The best shape of cluster for the Kondo lattice model on the tetrahelix at n = 5/8

Spin-½ electrons move on an infinite one-dimensional lattice. Each site i also has a localized spin ½, labelled i′. The bonds are of three types:
  α (first neighbours): j–(j+1), with t = 1
  β (second neighbours): j–(j+2), with t = 0.5
  γ (third neighbours): j–(j+3), with t = 0.5
Each site has six bonds.

  H = −Σ_bonds t T_ij + Σ_sites J_K S_i·S_i′,

with T_ij = Σ_σ (c†_iσ c_jσ + h.c.), n_i = n_i↑ + n_i↓ and S_i the spin at i. Here J_K = 3. There are n = 5/8 electrons per site, and e is the ground-state energy per site.

Which of these clusters of four sites gives the highest lower bound on e?
  (a) 0 1 4 6
  (b) 0 1 3 6
  (c) 0 2 3 6
  (d) 0 1 3 5
  (e) 0 1 2 5
  (f) 0 2 3 5
  (g) 0 1 2 4
  (h) 0 1 3 4
  (i) 0 1 2 3

Bounds are rounded outwards (lower ones down, upper ones up). Gaps come from the printed numbers.

Averaging a ground state over the lattice's symmetries keeps its energy and gives equivalent terms equal means. So if a cluster operator h has the same total coefficient, for each type of term, as one cell of H − μ Σ n_i, then e − 0.625μ = ⟨h⟩, which is at least the lowest level λ of h over all sectors of particle number and Sᶻ. Each bound has its own best μ, and a cluster's means refer to a mixture of the lowest states of h with the right density. A cell has one α bond, one β bond and one γ bond, so with the sites numbered as listed, equal weights are:
cluster | bonds | shape | weight of a bond (α, β, γ) | of a site
(a) | α 12, β 34, γ 23 | path | 1, 1, 1 | 1/4
(b) | α 12, β 23, γ 13 34 | triangle, one dangling site | 1, 1, 1/2 | 1/4
(c) | α 23, β 12, γ 13 34 | triangle, one dangling site | 1, 1, 1/2 | 1/4
(d) | α 12, β 23 34, γ 13 | triangle, one dangling site | 1, 1/2, 1 | 1/4
(e) | α 12 23, β 13, γ 34 | triangle, one dangling site | 1/2, 1, 1 | 1/4
(f) | α 23, β 12 34, γ 13 24 | two triangles | 1, 1/2, 1/2 | 1/4
(g) | α 12 23, β 13 34, γ 24 | two triangles | 1/2, 1/2, 1 | 1/4
(h) | α 12 34, β 23, γ 13 24 | two triangles | 1/2, 1, 1/2 | 1/4
(i) | α 12 23 34, β 13 24, γ 14 | complete graph | 1/3, 1/2, 1 | 1/4

Upper bounds come from trial states. Uncorrelated sites, filled at random so as to minimize just the on-site terms, have energy −1.40625. A Fermi sea among frozen local spins (hardly any net spin) gives e ≤ −1.5261. Matrix-product states of bond dimension 16, 40 and 100 give e ≤ −1.9734, −1.9998 and −2.0119. A gap is the distance from a lower bound to −2.0119, relative to the energy −1.40625 + 2.0119 ≈ 0.6057 gained over the uncorrelated sites.

Each bound is at its best μ. N lists the particle numbers in one optimal mixture, with uncertified probabilities.
cluster | equal weights | optimized weights | gap | N | seconds
(a) | −2.9277 | −2.8194 | 133% | 2 (0.50), 3 (0.50) | 0.2
(b) | −2.9386 | −2.7100 | 115% | 2 (0.50), 3 (0.50) | 0.3
(c) | −2.9321 | −2.6535 | 106% | 2 (0.50), 3 (0.50) | 0.3
(d) | −2.9386 | −2.7100 | 115% | 2 (0.50), 3 (0.50) | 0.3
(e) | −2.6909 | −2.5588 | 90% | 2 (0.50), 3 (0.50) | 0.3
(f) | −2.8185 | −2.5524 | 89% | 2 (0.50), 3 (0.50) | 0.2
(g) | −2.5746 | −2.5032 | 81% | 2 (0.50), 3 (0.50) | 0.3
(h) | −2.5794 | −2.5415 | 87% | 2 (0.50), 3 (0.50) | 0.2
(i) | −2.4255 | −2.4075 | 65% | 2 (0.50), 3 (0.50) | 0.2

Cluster (i) is best either way. Here a cluster with more bonds always gives the better optimized bound. Reweighting helps (c) most, by 0.2786.

The weights of (a), at μ = −2.42, round to
  h = −T_12 − 0.5 T_34 − 0.5 T_23 + 0.76 S_1·S_1′ + 1.23 S_2·S_2′ + 0.66 S_3·S_3′ + 0.35 S_4·S_4′ + 0.62 n_1 + 0.96 n_2 + 0.54 n_3 + 0.3 n_4.
With 0, 1, 2, … electrons the lowest levels are about 0.00, −0.92, −1.308, −1.306, −1.22, −0.50, 0.74, 2.28, 4.84. The proved minimum gives e ≥ −1.3078 − 2.42 × 0.625 = −2.8203. A separate certificate, not shown, has less rounded coefficients, and its own minimum over all particle numbers gives −2.8194.

The weights of (g), at μ = −1.84, round to
  h = −0.5 T_12 − 0.5 T_23 − 0.25 T_13 − 0.25 T_34 − 0.5 T_24 + 0.49 S_1·S_1′ + 1.36 S_2·S_2′ + 0.67 S_3·S_3′ + 0.48 S_4·S_4′ + 0.27 n_1 + 0.88 n_2 + 0.42 n_3 + 0.27 n_4.
The levels are about 0.00, −0.99, −1.354, −1.352, −1.14, −0.50, 0.33, 1.44, 3.68. The proved minimum gives e ≥ −1.3541 − 1.84 × 0.625 = −2.5041. A separate certificate with less rounded coefficients gives −2.5032.

For (i), at μ = −1.21, h is the sum over rows of the coefficient times the average of the operators.
operators | equal share | mean at equal shares (uncertified) | optimized coefficient, rounded
T_ij on α bonds, total −1:
  T_12, T_34 | 2/3 | 0.75 | −0.71
  T_23 | 1/3 | 0.69 | −0.29
S_i·S_i′, total 3:
  S_1·S_1′, S_4·S_4′ | 1/2 | −0.22 | 1.9
  S_2·S_2′, S_3·S_3′ | 1/2 | −0.35 | 1.1
n_i, total 1.21:
  n_1, n_4 | 1/2 | 0.58 | 0.82
  n_2, n_3 | 1/2 | 0.67 | 0.39
The terms that leave no choice add −0.5(T_13 + T_24)/2 − 0.5 T_14.
The levels are about 0.00, −1.08, −1.651, −1.652, −1.628, −1.07, −0.26, 0.90, 2.42. The proved minimum gives e ≥ −1.6518 − 1.21 × 0.625 ≥ −2.4081. A separate certificate with less rounded coefficients gives −2.4075. Equal weights let ⟨S_1·S_1′⟩ exceed ⟨S_2·S_2′⟩ by 0.13, and the optimum brings both to about −0.29.

The gap 0.3956 of (i) splits among the terms of H by the difference of their uncertified means:
term | coefficient per site | mean in the bound | in the best trial state | part of the gap
T_ij on α bonds | −1 | 0.8068 | 0.6363 | 0.171
T_ij on β bonds | −0.5 | 0.5943 | 0.2627 | 0.166
T_ij on γ bonds | −0.5 | 0.8701 | 0.2735 | 0.298
S_i·S_i′ | 3 | −0.2895 | −0.3692 | −0.239

Two shapes can share H, each adding its own λ. Pairing (i) with (c) gives −2.4072, and pairing it with (a), (b), (d), (e), (f), (g) or (h) gains nothing at this precision.

Result: −2.4072 ≤ e ≤ −2.0119, a gap of 65%. The lower bound comes from pairing (i) with (c), by a separate certificate that is not shown. The best mean-field energy found, −1.5261, is too high by 0.4858 to 0.8811.

With J_K set to zero, the optimized bounds become (a) −2.3216, (b) −2.3059, (c) −2.2750, (d) −2.3059, (e) −2.1931, (f) −2.2183, (g) −2.0381, (h) −2.1198 and (i) −1.8997, so the lead is unchanged.